Foreseeing from small pieces where a 2-RDM bound needs help: 10 electrons in 9 orbitals of azomethane with its N3–C4 bond stretched to 2.25 Å

Azomethane (C₂H₆N₂, SMILES C/N=N/C, with its heavy atoms numbered from the left), with its N3–C4 bond stretched from 1.43 to 2.25 Å. Bond lengths in Å: N2–N3 1.24; C4–H8 1.09. We keep 10 electrons in 9 localized RHF/6-31G orbitals, and freeze the other 22. Filled in the mean field: 1 = σ(N2–N3), 2 = sp(N3), 3 = σ(C4–H8), 4 = π(N2–N3), 5 = σ(N3–C4). Empty: 6 = σ*(N3–C4), 7 = π*(N2–N3), 8 = σ*(C4–H8), 9 = σ*(N2–N3).

H = Σ h_pq E_pq + ½ Σ (pq|rs)(E_pq E_rs − δ_qr E_ps), where E_pq = a_p†a_q + b_p†b_q, and a and b annihilate up and down electrons. Our bounds are for this finite model, defined by these rounded integrals, with h_pq = h_qp, (pq|rs) = (qp|rs) = (rs|pq) and all others zero. Repulsion integrals under 15 were replaced by their mean field. All energies are in millihartree.
h11 = −5297, h22 = −4646, h33 = −3151, h44 = −4103, h55 = −4023, h66 = −3661, h77 = −3936, h88 = −2242, h99 = −3880, h12 = −183, h15 = −92, h16 = 2, h19 = 429, h23 = −12, h25 = −155, h26 = −94, h29 = 114, h34 = −8, h35 = −54, h36 = 72, h38 = −221, h47 = 529, h56 = −725, h58 = −48, h59 = 20, h68 = 30, h69 = −16, h78 = 11, h89 = −4
(11|11) = 860, (11|22) = 501, (11|33) = 182, (11|44) = 583, (11|55) = 425, (11|66) = 397, (11|77) = 596, (11|88) = 180, (11|99) = 772, (22|22) = 779, (22|33) = 206, (22|44) = 466, (22|55) = 467, (22|66) = 433, (22|77) = 506, (22|88) = 201, (22|99) = 533, (33|33) = 688, (33|44) = 179, (33|55) = 319, (33|66) = 378, (33|77) = 180, (33|88) = 634, (33|99) = 183, (44|44) = 517, (44|55) = 371, (44|66) = 346, (44|77) = 538, (44|88) = 177, (44|99) = 566, (55|55) = 501, (55|66) = 479, (55|77) = 386, (55|88) = 313, (55|99) = 423, (66|66) = 504, (66|77) = 364, (66|88) = 372, (66|99) = 400, (77|77) = 580, (77|88) = 178, (77|99) = 601, (88|88) = 633, (88|99) = 181, (99|99) = 753
(12|12) = 16, (14|14) = 61, (15|15) = 23, (16|16) = 17, (17|17) = 27, (19|19) = 188, (24|24) = 46, (25|25) = 49, (26|26) = 43, (27|27) = 62, (29|29) = 45, (36|36) = 24, (38|38) = 158, (47|47) = 179, (49|49) = 28, (56|56) = 173, (59|59) = 18, (68|68) = 19, (69|69) = 19, (79|79) = 41
(11|29) = −67, (11|38) = 18, (11|56) = 163, (11|59) = −21, (22|16) = −18, (22|19) = −132, (22|26) = −15, (22|29) = 56, (22|36) = −15, (22|38) = 18, (22|47) = −172, (22|56) = 186, (22|59) = 20, (22|69) = 29, (33|19) = −16, (33|26) = 21, (33|47) = −25, (33|56) = −117, (33|58) = 24, (44|29) = −32, (44|38) = 17, (44|56) = 123, (55|15) = 22, (55|16) = 17, (55|19) = −83, (55|25) = 39, (55|26) = 33, (55|35) = 19, (55|36) = −21, (55|38) = 57, (55|47) = −94, (55|56) = 59, (66|19) = −74, (66|25) = 26, (66|26) = 28, (66|35) = 15, (66|36) = −16, (66|38) = 83, (66|47) = −80, (77|29) = −27, (77|38) = 17, (77|56) = 136, (88|19) = −15, (88|26) = 21, (88|38) = −19, (88|47) = −23, (88|56) = −115, (88|58) = 20, (99|29) = −46, (99|38) = 18, (99|56) = 164, (99|59) = −15
(12|19) = −27, (12|29) = −17, (12|47) = −20, (14|24) = 22, (14|27) = −31, (14|79) = 46, (15|16) = 18, (15|25) = 16, (15|26) = 16, (15|59) = −17, (15|69) = −18, (16|25) = 15, (16|26) = 15, (16|59) = −15, (16|69) = −15, (17|24) = −16, (17|49) = 27, (19|29) = −23, (19|47) = 141, (19|56) = −59, (24|27) = −52, (25|26) = 45, (25|29) = 17, (26|29) = 17, (27|79) = −21, (29|47) = −28, (35|36) = −18, (36|68) = 18, (38|56) = −41, (47|56) = −57, (59|69) = 17

We want to raise a lower bound on the energy E of the lowest singlet. In a large molecule, trying every condition would be too slow. Can small pieces of it, as in the method of increments, tell us which to add? The variational 2-RDM (two-electron reduced density matrix) lower bound, or bootstrap, is a semidefinite program. Its unknowns are the one- and two-body moments (expectation values), and it minimizes ⟨H⟩ under conditions that the true state meets. The moments that it finds, the minimizer, need not be those of any state. They can be taken real, and averaged over spin rotations. We start with the sum rules ⟨N⟩ = 10, ⟨E_pq N⟩ = 10⟨E_pq⟩ and ⟨S²⟩ = 0, and with ⟨O†O⟩ ≥ 0 for every O that removes two electrons (the P condition), adds two (Q) or moves one (G). At each step we try several further conditions, and keep the cheapest that gains at least two thirds as much as the best.

For orbital 1, say, α1 = a1†a1, β1 = b1†b1, α1′ = 1 − α1, n1 = E11, m1 = 2 − n1, S1 is its spin, and z1, s1 and d1 project on zero, single and double occupation. A configuration lists the number of electrons in each orbital. The upper bound comes from a truncated configuration-interaction (CI) trial state, here CISDTQ (up to four electrons moved from 222220000), at −24844.486. Its main configurations, with their weights rounded down, are 222220000 86.0%, 222202000 6.3%, 222020200 3.2%, 122120101 0.89%, 220220020 0.69%, 022220002 0.31%. We build several such states with the help of full CI, which is affordable here, and pick one with a small error. Full CI also guides the search, by showing how much is left to gain. Numbers are computed in floating point unless they are called proved. Proved bounds are rounded outwards. Unproved energies and gains can be off by 1 in their last digit, as we round them so that they add up. Working uses the printed numbers, an expectation value given without working uses the unrounded moments, and a 0 may be a small number rounded.

We group each empty orbital with the filled one with which it has the largest exchange integral (pq|pq), which gives {1,9}, {2}, {3,8}, {4,7} and {5,6}. A piece is a few of these groups, with the other orbitals frozen at their mean-field occupations. P, Q and G are exact for two electrons or two holes, so the error starts with pairs of groups. We compare them with the lowest singlet of each such piece that has two to four empty orbitals.
piece | filled orbitals | largest integral that excites both | gap
{1,3,8,9} | σ(N2–N3) and σ(C4–H8) | none | 0.000
{1,4,7,9} | σ(N2–N3) and π(N2–N3) | (19|47) = 141 | 1.778
{1,5,6,9} | σ(N2–N3) and σ(N3–C4) | (19|56) = −59 | 1.418
{3,4,7,8} | σ(C4–H8) and π(N2–N3) | none | 0.000
{3,5,6,8} | σ(C4–H8) and σ(N3–C4) | (38|56) = −41 | 0.855
{4,5,6,7} | π(N2–N3) and σ(N3–C4) | (47|56) = −57 | 1.196
If these errors simply added, the whole bound's would be 5.247.

Step 1. P, Q and G give −24856.661, which leaves a gap of 12.175. We show a few of the moments, rounded, in units of 10⁻⁴. We mostly pick ones that differ a lot from the trial state's, or that a test below depends on.
moment | meaning | trial state | minimizer
z1 | σ(N2–N3) empty | 41 | 66
m3n6 | holes in σ(C4–H8) times electrons in σ*(N3–C4) | 48 | 282
m3n8 | holes in σ(C4–H8) times electrons in σ*(C4–H8) | 334 | 383
n6n7 | electrons in σ*(N3–C4) times electrons in π*(N2–N3) | 179 | 521
S1·S7 | spin correlation of σ(N2–N3) and π*(N2–N3) | 24 | 41
E64E75 | electrons from π(N2–N3) to σ*(N3–C4) and from σ(N3–C4) to π*(N2–N3) | −410 | −1550
E91E74 | electrons from σ(N2–N3) to σ*(N2–N3) and from π(N2–N3) to π*(N2–N3) | −1800 | −1956
Against the trial state, the minimizer changes the terms of H that move no electrons by +18.68. Among the others, it saves most on moving two electrons from σ(N2–N3) and π(N2–N3) to π*(N2–N3) and σ*(N2–N3) (−5.14), then two electrons from π(N2–N3) and σ(N3–C4) to σ*(N3–C4) and π*(N2–N3) (−4.12), then a pair from σ(N2–N3) to σ*(N2–N3) (−4.01).
With K = n6 + n7 + n8 + n9 electrons excited, ⟨K(K − 1)⟩/⟨K⟩ would be 1 for double excitations alone. It is 1.16 in the trial state and 1.70 in the minimizer, whose excitations come in larger bunches.

To find the numbered tests, we scan thousands of simple inequalities at the minimizer, and pick a few that it breaks, favouring short ones with a large estimated gain.

(1) The spin of π*(N2–N3) can couple to σ(N2–N3) only while that holds one electron, and S1·S7 is −¾ in a singlet and ¼ in a triplet. So S1·S7 ≤ ¼ s1.
⟨¼ s1 − S1·S7⟩ = ¼(115) − 41 = −12.25, which is impossible. The trial state gives 7.

(2) An odd number of electrons in σ(C4–H8), σ*(N3–C4) and σ*(C4–H8) leaves a net spin. With Y = m3 − n6 − n8 + 1 and T = S3 + S6 + S8, Y + 2Tz is odd, so its square is at least 1, and averaging over rotations gives 3Y² + 4T² ≥ 3.
⟨Y²⟩ = ⟨1 + 3 m3 − n6 − n8 + 2 z3 + 2 d6 + 2 d8 − 2 m3n6 − 2 m3n8 + 2 n6n8⟩ = 10000 + 3(207) − 1675 − 200 + 2(98) + 2(768) + 2(89) − 2(282) − 2(383) + 2(150) = 9626
⟨T²⟩ = ⟨¾ s3 + ¾ s6 + ¾ s8 + 2 S3·S6 + 2 S3·S8 + 2 S6·S8⟩ = ¾(10) + ¾(139) + ¾(22) + 2(−1) + 2(−9) + 2(−1) ≈ 106
⟨3Y² + 4T² − 3⟩ = 3(9626) + 4(106) − 30000 = −698, which is impossible. The trial state gives 0.7.

Erdahl's T1 condition is ⟨O†O + OO†⟩ ≥ 0 for any sum O of products of three annihilators. The three-body terms cancel. T2 is like T1, but for products of a creator followed by two annihilators. Braces limit O to some orbitals. Doublet or quartet limits O to that spin. We can ask that a few orbitals have a positive reduced density matrix, with only the electron numbers and spins that the other orbitals can complete. Its higher moments are new unknowns, shared with any other condition on those orbitals.
A condition's cost is its number of Lagrange multipliers: one for an equation or inequality, and r(r + 1)/2 for each spin block with r rows, which makes 10044 for P, Q and G. Its gain is the rise in the bound when we add it and solve again. Its gain in its piece is defined in the same way, for the piece made of its own orbitals, with the conditions kept so far that lie there.
condition | cost | gain in its piece | gain
T1 on {1,4,7,9} | 220 | 1.257 | 0.557
quartet T2 on {1,3,8,9} | 300 | 0.000 | 0.043
quartet T2 on {3,4,7,8} | 300 | 0.000 | 0.046
quartet T2 on {3,5,6,8} | 300 | 0.800 | 0.745
density matrix of {1,5,6,9} | 945 | 1.418 | 1.493
density matrix of {4,5,6,7} | 945 | 1.196 | 0.330
We keep the density matrix of {1,5,6,9}, and the gap falls to 10.682.

Step 2.
moment | meaning | trial state | minimizer
m2 | holes in sp(N3) | 129 | 242
m3n6 | holes in σ(C4–H8) times electrons in σ*(N3–C4) | 48 | 305
m3n8 | holes in σ(C4–H8) times electrons in σ*(C4–H8) | 334 | 386
E64E75 | electrons from π(N2–N3) to σ*(N3–C4) and from σ(N3–C4) to π*(N2–N3) | −410 | −1169
E71E94 | electrons from σ(N2–N3) to π*(N2–N3) and from π(N2–N3) to σ*(N2–N3) | 183 | 75
⟨K(K − 1)⟩/⟨K⟩ is 1.58, against 1.16 in the trial state.

The negative eigenvalues of the whole T1 matrix, over spin orbitals, add up to −2673 in those units, with most weight on products of the orbitals 368 (11%), 179 (5%), 279 (4%) and 477 (3%). Those of T2 add up to −14003, led by 5†38 (3%), 6†47 (2%), 4†26 (2%) and 4†47 (2%).

(3) An odd number of electrons in σ(C4–H8), σ*(N3–C4) and σ*(C4–H8) leaves a net spin. With Y = m3 − n6 − n8 + 1 and T = S3 − S6 + S8, Y + 2Tz is odd, so 3Y² + 4T² ≥ 3.
⟨Y²⟩ = ⟨1 + 3 m3 − n6 − n8 + 2 z3 + 2 d6 + 2 d8 − 2 m3n6 − 2 m3n8 + 2 n6n8⟩ = 10000 + 3(211) − 1669 − 202 + 2(100) + 2(760) + 2(88) − 2(305) − 2(386) + 2(161) = 9598
⟨T²⟩ = ⟨¾ s3 + ¾ s6 + ¾ s8 − 2 S3·S6 + 2 S3·S8 − 2 S6·S8⟩ = ¾(11) + ¾(150) + ¾(25) − 2(−2) + 2(−8) − 2(−3) = 133.5
⟨3Y² + 4T² − 3⟩ = 3(9598) + 4(133.5) − 30000 = −672, which is impossible. The trial state gives 17.3.

(4) This tests the amplitude for moving an electron from σ(C4–H8) to σ(N3–C4) with the T1 operators u = a3a6a8 and v = a5a6a8, writing (u,v) for ⟨u†v + vu†⟩.
(u,u) = ⟨α3α6α8 + α3′α6′α8′⟩ = ⟨½ m3 − ¼ m3n6 − ¼ m3n8 + ¼ n6n8 + ⅓ S3·S6 + ⅓ S3·S8 + ⅓ S6·S8⟩ = ½(211) − ¼(305) − ¼(386) + ¼(161) + ⅓(−2) + ⅓(−8) + ⅓(−3) ≈ −31, which is already impossible
(v,v) = ⟨α5α6α8 + α5′α6′α8′⟩ = ⟨½ m5 − ¼ m5n6 − ¼ m5n8 + ¼ n6n8 + ⅓ S5·S6 + ⅓ S5·S8 + ⅓ S6·S8⟩ = ½(1543) − ¼(2970) − ¼(87) + ¼(161) + ⅓(−54) + ⅓(−4) + ⅓(−3) ≈ 27.2
(u,v) = ⟨−a5†a3 + a5†a3α6 + a5†a3α8⟩ = ⟨−½ E53 + ⅙ E53n6 + ⅙ E53n8 − ⅙ E63E56 − ⅙ E83E58⟩ = −½(37) + ⅙(53) + ⅙(−6) − ⅙(−30) − ⅙(4) ≈ −6.3
For O = 5u + v, (O,O) = 25(−31) + 27.2 + 10(−6.3) ≈ −811, which is impossible. The trial state gives 3.6.

T2′ extends T2 by letting each of its two squares add its own single annihilators, on any of the same orbitals, to O.
condition | cost | gain in its piece | gain
T1 on {3,5,6,8} | 220 | 0.800 | 0.885
quartet T2 on {1,3,8,9} | 300 | 0.000 | 0.012
quartet T2 on {1,4,7,9} | 300 | 1.257 | 0.586
quartet T2 on {3,5,6,8} | 300 | 0.800 | 0.798
T1 on {3,4,5,6,7,8} | 2695 | 1.247 | 0.993
T2′ on {1,5,6,9} | 2928 | 0.000 | 0.000
T2′ on {3,4,7,8} | 2928 | 0.000 | 0.019
T2′ on {4,5,6,7} | 2928 | 1.009 | 0.058
We keep T1 on {3,5,6,8}, and the gap falls to 9.797.

Step 3.
moment | meaning | trial state | minimizer
m2 | holes in sp(N3) | 129 | 246
m2n7 | holes in sp(N3) times electrons in π*(N2–N3) | 110 | 318
m3n8 | holes in σ(C4–H8) times electrons in σ*(C4–H8) | 334 | 356
n8n9 | electrons in σ*(C4–H8) times electrons in σ*(N2–N3) | 3 | 123
E64E75 | electrons from π(N2–N3) to σ*(N3–C4) and from σ(N3–C4) to π*(N2–N3) | −410 | −1132
⟨K(K − 1)⟩/⟨K⟩ is 1.52, against 1.16 in the trial state.

(5) An odd number of electrons in σ(C4–H8), σ*(C4–H8) and σ*(N2–N3) leaves a net spin. With Y = m3 − n8 + n9 − 1 and T = S3 + S8 − S9, Y + 2Tz is odd, so 3Y² + 4T² ≥ 3.
⟨Y²⟩ = ⟨1 − m3 + 3 n8 − n9 + 2 z3 + 2 d8 + 2 d9 − 2 m3n8 + 2 m3n9 − 2 n8n9⟩ = 10000 − 197 + 3(194) − 260 + 2(87) + 2(84) + 2(70) − 2(356) + 2(90) − 2(123) = 9829
⟨T²⟩ = ⟨¾ s3 + ¾ s8 + ¾ s9 + 2 S3·S8 − 2 S3·S9 − 2 S8·S9⟩ = ¾(22) + ¾(27) + ¾(120) + 2(−13) − 2(6) − 2(7) ≈ 75
⟨3Y² + 4T² − 3⟩ = 3(9829) + 4(75) − 30000 = −213, which is impossible. The trial state gives 21.4.

From here on, if no candidate gains much, we also try T2′ on one or two pieces of three groups, which we pick by an estimate on the whole molecule.
condition | cost | gain in its piece | gain
T1 on {1,3,8,9} | 220 | 0.000 | 0.018
density matrix of {1,4,7,9} | 945 | 1.778 | 1.203
density matrix of {3,4,7,8} | 945 | 0.000 | 0.038
T1 on {3,4,5,6,7,8} | 2695 | 0.369 | 0.108
T2′ on {3,5,6,8} | 2928 | 0.054 | 0.287
T2′ on {4,5,6,7} | 2928 | 1.009 | 0.006
quartet T2 on {1,3,5,6,8,9} | 4095 | 0.052 | 0.256
T2′ on {1,2,4,7,9} | 10455 | 2.671 | 2.719
T2′ on {1,2,5,6,9} | 10455 | 0.369 | 2.091
The last addition has cut the gain of T1 on {3,4,5,6,7,8} from 0.993 to 0.108. We keep T2′ on {1,2,4,7,9}, and the gap falls to 7.078.

Step 4.
moment | meaning | trial state | minimizer
m1m3 | holes in σ(N2–N3) times holes in σ(C4–H8) | 3 | 131
m3n9 | holes in σ(C4–H8) times electrons in σ*(N2–N3) | 3 | 128
n8n9 | electrons in σ*(C4–H8) times electrons in σ*(N2–N3) | 3 | 125
E74E65 | electrons from π(N2–N3) to π*(N2–N3) and from σ(N3–C4) to σ*(N3–C4) | 1061 | 1399
E91E74 | electrons from σ(N2–N3) to σ*(N2–N3) and from π(N2–N3) to π*(N2–N3) | −1800 | −1901
Against the trial state, the minimizer changes the terms of H that move no electrons by +14.08. Among the others, it saves most on moving two electrons from π(N2–N3) and σ(N3–C4) to σ*(N3–C4) and π*(N2–N3) (−3.86), then two electrons from σ(N2–N3) and π(N2–N3) to π*(N2–N3) and σ*(N2–N3) (−3.09), then two electrons from σ(N2–N3) and σ(N3–C4) to σ*(N3–C4) and σ*(N2–N3) (−1.69).
⟨K(K − 1)⟩/⟨K⟩ is 1.43, against 1.16 in the trial state.

The negative eigenvalues of T1 add up to −2046, led by 348 (6%), 368 (5%), 567 (4%) and 238 (4%). Those of T2 add up to −9238, led by 4†56 (2%), 7†38 (2%), 5†56 (2%) and 6†56 (2%).

condition | cost | gain in its piece | gain
quartet T2 on {1,3,8,9} | 300 | 0.000 | 0.000
quartet T2 on {1,4,7,9} | 300 | 1.257 | 0.000
quartet T2 on {3,4,7,8} | 300 | 0.000 | 0.033
quartet T2 on {3,5,6,8} | 300 | 0.000 | 0.068
T1 on {2,3,4,7,8} | 875 | 0.000 | 0.036
density matrix of {4,5,6,7} | 945 | 1.196 | 0.084
T2′ on {1,2,5,6,9} | 10455 | 0.369 | 1.362
T2′ on {1,3,4,7,8,9} | 30201 | 1.867 | 0.106
T2′ on {1,4,5,6,7,9} | 30201 | 2.675 | 0.945
We keep T2′ on {1,2,5,6,9}, and the gap falls to 5.716.

Step 5.
moment | meaning | trial state | minimizer
m1m3 | holes in σ(N2–N3) times holes in σ(C4–H8) | 3 | 184
m1n8 | holes in σ(N2–N3) times electrons in σ*(C4–H8) | 3 | 188
n8n9 | electrons in σ*(C4–H8) times electrons in σ*(N2–N3) | 3 | 188
E74E65 | electrons from π(N2–N3) to π*(N2–N3) and from σ(N3–C4) to σ*(N3–C4) | 1061 | 1380
E91E74 | electrons from σ(N2–N3) to σ*(N2–N3) and from π(N2–N3) to π*(N2–N3) | −1800 | −1907
⟨K(K − 1)⟩/⟨K⟩ is 1.40, against 1.16 in the trial state.

condition | cost | gain in its piece | gain
T1 on {1,3,8,9} | 220 | 0.000 | 0.010
quartet T2 on {3,4,7,8} | 300 | 0.000 | 0.037
T1 on {1,2,3,8,9} | 875 | 0.000 | 0.012
T1 on {1,2,5,6,9} | 875 | 0.000 | 0.015
T1 on {2,4,5,6,7} | 875 | 1.125 | 0.017
density matrix of {1,4,7,9} | 945 | 1.778 | 0.047
T2′ on {3,5,6,8} | 2928 | 0.054 | 0.182
T2′ on {4,5,6,7} | 2928 | 1.009 | 0.013
T2′ on {2,3,5,6,8} | 10455 | 0.312 | 0.388
T2′ on {1,3,4,7,8,9} | 30201 | 1.867 | 0.137
T2′ on {1,3,5,6,8,9} | 30201 | 0.454 | 0.329
T2′ on {1,4,5,6,7,9} | 30201 | 2.675 | 0.528
We keep T2′ on {2,3,5,6,8}, and the gap falls to 5.328.

Step 6.
moment | meaning | trial state | minimizer
m1m3 | holes in σ(N2–N3) times holes in σ(C4–H8) | 3 | 158
m1n8 | holes in σ(N2–N3) times electrons in σ*(C4–H8) | 3 | 159
m3n8 | holes in σ(C4–H8) times electrons in σ*(C4–H8) | 334 | 347
m4n8 | holes in π(N2–N3) times electrons in σ*(C4–H8) | 14 | 126
E74E65 | electrons from π(N2–N3) to π*(N2–N3) and from σ(N3–C4) to σ*(N3–C4) | 1061 | 1368

The negative eigenvalues of T1 add up to −1642, led by 348 (14%), 567 (9%), 138 (4%) and 358 (4%). Those of T2 add up to −7123, led by 7†38 (3%), 4†56 (3%), 5†56 (2%) and 7†47 (1%).

(6) This tests the spins and occupations of σ(C4–H8), π(N2–N3) and σ*(C4–H8) with the T1 operators u = a3a4b8 and v = b3a4a8.
(u,u) = ⟨α3α4β8 + α3′α4′β8′⟩ = ⟨½ n8 + ¼ m3m4 − ¼ m3n8 − ¼ m4n8 + ⅓ S3·S4 − ⅓ S3·S8 − ⅓ S4·S8⟩ = ½(187) + ¼(9) − ¼(347) − ¼(126) + ⅓(−4) − ⅓(−13) − ⅓(−5) ≈ −17.8, which is already impossible
(v,v) = ⟨β3α4α8 + β3′α4′α8′⟩ = ⟨½ n8 + ¼ m3m4 − ¼ m3n8 − ¼ m4n8 − ⅓ S3·S4 − ⅓ S3·S8 + ⅓ S4·S8⟩ = ½(187) + ¼(9) − ¼(347) − ¼(126) − ⅓(−4) − ⅓(−13) + ⅓(−5) = −18.5, which is already impossible
(u,v) = ⟨−a3†b8†b3a8⟩ = ⟨⅔ S3·S8⟩ = ⅔(−13) ≈ −8.7
For O = u + v, (O,O) = −17.8 + (−18.5) + 2(−8.7) ≈ −54, which is impossible. The trial state gives 1.8.

condition | cost | gain in its piece | gain
T1 on {1,4,7,9} | 220 | 1.257 | 0.000
T1 on {1,5,6,9} | 220 | 0.000 | 0.000
density matrix of {3,5,6,8} | 945 | 0.054 | 0.062
quartet T2 on {2,3,5,6,8} | 1275 | 0.000 | 0.000
T2′ on {1,3,8,9} | 2928 | 0.000 | 0.052
T2′ on {3,4,7,8} | 2928 | 0.000 | 0.050
T2′ on {4,5,6,7} | 2928 | 1.009 | 0.027
T2′ on {2,4,5,6,7} | 10455 | 1.897 | 0.046
T2′ on {1,3,4,7,8,9} | 30201 | 1.867 | 0.169
T2′ on {1,3,5,6,8,9} | 30201 | 0.454 | 0.107
T2′ on {1,4,5,6,7,9} | 30201 | 2.675 | 0.547
T2′ on {3,4,5,6,7,8} | 30201 | 1.301 | 0.332
We keep T2′ on {1,4,5,6,7,9}, and the gap falls to 4.781.

At four of the six steps, a condition with the largest gain in its piece also gained most in the whole. These six additions cost 62731. Leaving out each addition in turn would lose 0.010, 0.011, 1.010, 0.960, 0.407 and 0.547. For comparison, P, Q and G would leave 5.750 with all of T1 at a cost of 32490, or 1.051 with all of T2′ at a cost of 332028.

For the conditions that we kept, the Lagrange multipliers write H as a constant plus terms with nonnegative expectation values (a sum-of-squares certificate, too long to print). Rounding them and the trial state, checking in exact arithmetic and rounding the result outwards proves −24849.267 ≤ E ≤ −24844.485.
Evaluating the certificate in the trial state shows where the remaining gap is, rounded so as to add up: 0.115 in P, 0.202 in Q, 2.167 in G, 0.046 in the density matrix of {1,5,6,9}, 0.008 in T1 on {3,5,6,8}, 0.733 in T2′ on {1,2,4,7,9}, 0.585 in T2′ on {1,2,5,6,9}, 0.128 in T2′ on {2,3,5,6,8} and 0.797 in T2′ on {1,4,5,6,7,9}. Full CI gives −24844.923, so 0.437 of the gap is the trial state's own error.